Width of the third band of the optical superlattice −2 cos 2x − 1.5 cos 4x − 3 cos 6x − 3 cos 8x

An atom on the infinite line has H = −d²/dx² + V with V = −2 cos 2x − 1.5 cos 4x − 3 cos 6x − 3 cos 8x, of period π, in recoil units. Bound the width of band 3, counting the lowest as 1.

Bounds are rounded outwards (lower ones down, upper ones up). Percentages, and bounds on the width for this V, come from the printed numbers.

V is even, so by Floquet theory gap n lies between the levels aₙ and bₙ that grow out of cos nx and sin nx. Band 3 runs from max(a₂, b₂) to min(a₃, b₃), and bounding all four as below shows that these are b₂ and a₃. Adding the amplitudes gives V ≥ v = −9.5.

b₂ is the lowest level among sin 2x, sin 4x, sin 6x, …, where
V sin 2x = 0.75 sin 2x + 0.5 sin 4x + 0.75 sin 6x − 1.5 sin 8x − 1.5 sin 10x
V sin 4x = 0.5 sin 2x + 1.5 sin 4x − sin 6x − 0.75 sin 8x − 1.5 sin 10x − 1.5 sin 12x
V sin 6x = 0.75 sin 2x − sin 4x − sin 8x − 0.75 sin 10x − 1.5 sin 12x − 1.5 sin 14x
Twice the mean of f(H − E)g, for f and g up to sin 6x, is the matrix

  [4.75 − E, 0.5, 0.75]
  [0.5, 17.5 − E, −1]
  [0.75, −1, 36 − E]

At E = 4.72 its pivots in Gaussian elimination (exact in sign) are 0.0300, 4.45 and −28.5. As one is negative, min–max gives b₂ < 4.72. On the omitted waves H − E ≥ q² + v − E, where q ≥ 8 is the wave number. So the Schur complement is at least the matrix minus Σ uuᵀ/(q² + v − E), with u each wave's column of couplings. For the lower bound take E = 4.64:

omitted | u | denominator
sin 8x | (−1.5, −0.75, −1) | 64 − 9.5 − 4.64 = 49.86
sin 10x | (−1.5, −1.5, −0.75) | 100 − 9.5 − 4.64 = 85.86
sin 12x | (0, −1.5, −1.5) | 144 − 9.5 − 4.64 = 129.86
sin 14x | (0, 0, −1.5) | 196 − 9.5 − 4.64 = 181.86

The entries that change are
(1, 1): 0.11 − 2.25/49.86 − 2.25/85.86 ≈ 0.03867
(1, 2): 0.5 − 1.125/49.86 − 2.25/85.86 ≈ 0.45123
(1, 3): 0.75 − 1.5/49.86 − 1.125/85.86 ≈ 0.70681
(2, 2): 12.86 − 0.5625/49.86 − 2.25/85.86 − 2.25/129.86 ≈ 12.80519
(2, 3): −1 − 0.75/49.86 − 1.125/85.86 − 2.25/129.86 ≈ −1.04547
(3, 3): 31.36 − 1/49.86 − 0.5625/85.86 − 2.25/129.86 − 2.25/181.86 ≈ 31.30369

The pivots become 0.0387, 7.54 and 6.93. As none is negative, b₂ ≥ 4.64.

a₃ is the second level among cos x, cos 3x, cos 5x, …, where
V cos x = −cos x − 1.75 cos 3x − 2.25 cos 5x − 3 cos 7x − 1.5 cos 9x
V cos 3x = −1.75 cos x − 1.5 cos 3x − 2.5 cos 5x − 0.75 cos 7x − 1.5 cos 9x − 1.5 cos 11x
V cos 5x = −2.25 cos x − 2.5 cos 3x − cos 7x − 0.75 cos 9x − 1.5 cos 11x − 1.5 cos 13x
Up to cos 5x the matrix is

  [−E, −1.75, −2.25]
  [−1.75, 7.5 − E, −2.5]
  [−2.25, −2.5, 25 − E]

At E = 7.68 its pivots are −7.68, 0.219 and −0.0741. As two are negative, a₃ < 7.68. For the lower bound take E = 7.63:

omitted | u | denominator
cos 7x | (−3, −0.75, −1) | 49 − 9.5 − 7.63 = 31.87
cos 9x | (−1.5, −1.5, −0.75) | 81 − 9.5 − 7.63 = 63.87
cos 11x | (0, −1.5, −1.5) | 121 − 9.5 − 7.63 = 103.87
cos 13x | (0, 0, −1.5) | 169 − 9.5 − 7.63 = 151.87

The entries that change are
(1, 1): −7.63 − 9/31.87 − 2.25/63.87 ≈ −7.94763
(1, 2): −1.75 − 2.25/31.87 − 2.25/63.87 ≈ −1.85583
(1, 3): −2.25 − 3/31.87 − 1.125/63.87 ≈ −2.36175
(2, 2): −0.13 − 0.5625/31.87 − 2.25/63.87 − 2.25/103.87 ≈ −0.20454
(2, 3): −2.5 − 0.75/31.87 − 1.125/63.87 − 2.25/103.87 ≈ −2.56281
(3, 3): 17.37 − 1/31.87 − 0.5625/63.87 − 2.25/103.87 − 2.25/151.87 ≈ 17.29334

The pivots become −7.95, 0.229 and 0.315. As only one is negative, a₃ ≥ 7.63.

So 2.91 ≤ a₃ − b₂ ≤ 3.04. With other numbers of waves in each sector:

waves | b₂ | a₃ | uncertainty/width | time
2 | [4.634, 4.731] | [7.42, 7.89] | 19% | 2 ms
3 | [4.645, 4.711] | [7.633, 7.680] | 3.8% | 2 ms
4 | [4.650, 4.676] | [7.633, 7.680] | 2.4% | 2 ms
5 | [4.653394, 4.653438] | [7.635, 7.662] | 0.91% | 2 ms
6 | [4.653396, 4.653414] | [7.63779, 7.63805] | 0.0093% | 2 ms
7 | [4.653396, 4.653413] | [7.637804, 7.637822] | 0.0012% | 2 ms
8 | [4.6533966, 4.6533984] | [7.6378050, 7.6378145] | 0.00038% | 2 ms

The width therefore lies in [2.9844066, 2.9844179], about 60% of the free value 9 − 4.

A band's Wannier function is centred on x = 0 if its two edges have the same parity, and on π/2 otherwise (Kohn, Zak). Certified with up to 24 waves, and rounded outwards:

band | bottom | top | centre
1 | a₀ ≥ −1.14 | a₁ ≤ −0.93 | 0
2 | b₁ ≥ 1.93 | a₂ ≤ 3.38 | π/2
3 | b₂ ≥ 4.65 | a₃ ≤ 7.64 | π/2
4 | b₃ ≥ 10.42 | a₄ ≤ 15.03 | π/2
5 | b₄ ≥ 17.40 | b₅ ≤ 24.94 | 0

Changing one amplitude:

amplitude of cos 8x | width of band 3
3 | [3.25, 3.26]
0 | [3.16, 3.17]
−1.5 | [3.08, 3.09]
−3 | [2.98, 2.99]
−6 | [2.73, 2.74]
−9 | [2.43, 2.44]